Moment bounds for a ligand-bridged chain of ions of spin 1/2, 3/2 and 1/2

The cluster has seven orbitals and nine electrons, with model parameters in eV:
- ions A and C: orbital d₁ at ε = −1; U = 3
- ligands L and M: orbital p at ε = −4; U = 4
- ion B: orbitals d₁, d₂ and d₃ at ε = −5; U = 3, J = 0.5
Each atom has Σ εᵢnᵢ + U Σ nᵢ↑nᵢ↓, plus Kanamori's (U − 5J/2)nᵢnⱼ − 2J Sᵢ·Sⱼ + J(c†ᵢ↑c†ᵢ↓cⱼ↓cⱼ↑ + h.c.) for each pair of its orbitals. The hopping −t Σσ (c†ᵢσ cⱼσ + h.c.) has t = 1.5 for A(d₁)–L(p), B(d₁)–L(p), B(d₁)–M(p) and C(d₁)–M(p).

E(S) is this finite model's lowest energy with total spin S, measured from −20.5 eV, the rounded minimum without hopping. Do high-degree operators on single atoms or bilinears between atoms give the better lower bound?

Bounds are rounded outwards (lower ones down, upper ones up). Gaps and percentages come from the printed numbers, and those marked ≤ are rounded up.

Writing n(s) for n electrons with spin s, the interacting atoms have these lowest energies at and near their fillings:
- A and C: 0(0) at 0; 1(1/2) at −1; 2(0) at 1
- L and M: 0(0) at 0; 1(1/2) at −4; 2(0) at −4
- B: 2(0) at −7.5; 2(1) at −8.5; 3(1/2) at −9; 3(3/2) at −10.5; 4(0) at −7.5; 4(1) at −8.5

Without hopping, a lowest state has 1(1/2) on A, 2(0) on L, 3(3/2) on B, 2(0) on M and 1(1/2) on C, at −1 − 4 − 10.5 − 4 − 1. With it, numerical eigenvectors give E(1/2) ≤ −3.3629, E(3/2) ≤ −3.2529 and E(5/2) ≤ −2.5866. For certified lower bounds we minimize ⟨H⟩ over symmetric moments that make ⟨X†Y⟩ positive semidefinite for X and Y in one list for the whole cluster, in a state annihilated by Σnᵢ − 9, by the total Sᶻ − S and S⁺, and by operators that lead to an impossible sector. The list always has 1, c, c† and the bilinears within each atom.

One route adds the bilinears between atoms, which gives the D, Q and G conditions. The other makes each interacting atom's density matrix positive, and adds the spin-½ parts of its cubic operators c†cc and quintic ones c†c†ccc, with adjoints, in which just one orbital, a hopping one, appears an odd number of times. For example, with B's orbitals numbered in order, the commutator of c₁↑ with that atom's energy is −5c₁↑ + 3n₁↓c₁↑ + 1.5n₂↑c₁↑ + 2n₂↓c₁↑ − 0.5S⁻₂c₁↓ + 0.5c†₁↓c₂↓c₂↑ + 1.5n₃↑c₁↑ + 2n₃↓c₁↑ − 0.5S⁻₃c₁↓ + 0.5c†₁↓c₃↓c₃↑. Spin dressing adds Sᶻc↑ + S⁻c↓, with an ion's spin and another atom's hopping electron.

constraints | moments for each S | seconds | E(1/2) ≥ | E(3/2) ≥ | E(5/2) ≥ | gap/|E(1/2)|
atomic density matrices | 119, 119, 119 | 0.2 | −5.035 | −4.213 | −2.5867 | 50%
those + cubic | 175, 175, 175 | 0.5 | −3.812 | −3.554 | −2.5867 | 13%
those + cubic + quintic | 255, 255, 255 | 0.9 | −3.768 | −3.530 | −2.5867 | 12%
DQG | 319, 319, 319 | 1.1 | −3.4366 | −3.2531 | −2.5867 | 2.2%
DQG + atomic density matrices | 357, 357, 357 | 1.6 | −3.4124 | −3.2531 | −2.5867 | 1.5%
both routes | 461, 461, 461 | 2.3 | −3.4018 | −3.2530 | −2.5867 | 1.2%
both + spin dressing | 728, 728, 728 | 5.5 | −3.3824 | −3.2530 | −2.5867 | 0.58%

For the doublet, which hopping takes down to −3.36 eV, the atomic route leaves 5.5 times the gap that DQG does. The trial states put the quartet 110 meV above the doublet, and the table proves at least 109.9 meV. These are some uncertified optimal moments for S = 1/2, each rounded on its own, where a hop is Σσ (c†c + h.c.).

mean of | first row | with cubic | DQG | last row | trial state, symmetrized
electrons in A(d₁) | 1.032 | 1.182 | 1.237 | 1.252 | 1.260
electrons in L(p) | 1.468 | 1.537 | 1.577 | 1.599 | 1.607
electrons in B(d₁) | 1.083 | 1.124 | 1.194 | 1.244 | 1.266
electrons in B(d₂) | 1.458 | 1.219 | 1.089 | 1.027 | 1.000
spin squared on A | 0.726 | 0.587 | 0.539 | 0.533 | 0.529
spin squared on B | 1.865 | 2.394 | 2.748 | 2.929 | 3.023
hop A(d₁)–L(p) | 1.330 | 1.093 | 0.979 | 0.966 | 0.962
hop L(p)–B(d₁) | 1.080 | 0.930 | 0.904 | 0.867 | 0.851
spin product of A and B | −0.372 | −0.516 | −0.630 | −0.709 | −0.744

Scaling every hopping changes the comparison as follows, leaving out S = 5/2 (within 1 meV throughout).

S | factor | E(S) ≤ | with cubic | gap | DQG | gap
1/2 | 0.25 | −0.2719 | −0.2854 | 5.0% | −0.2734 | 0.55%
1/2 | 0.5 | −1.0094 | −1.124 | 11% | −1.0209 | 1.1%
1/2 | 2 | −10.2357 | −10.601 | 3.6% | −10.2760 | 0.39%
1/2 | 4 | −25.9587 | −26.106 | 0.57% | −25.9746 | 0.061%
3/2 | 0.25 | −0.26770 | −0.2807 | 4.9% | −0.26771 | ≤0.01%
3/2 | 0.5 | −0.97049 | −1.088 | 12% | −0.97050 | ≤0.01%
3/2 | 2 | −9.29457 | −9.521 | 2.4% | −9.29462 | ≤0.01%
3/2 | 4 | −22.33606 | −22.458 | 0.55% | −22.33607 | ≤0.01%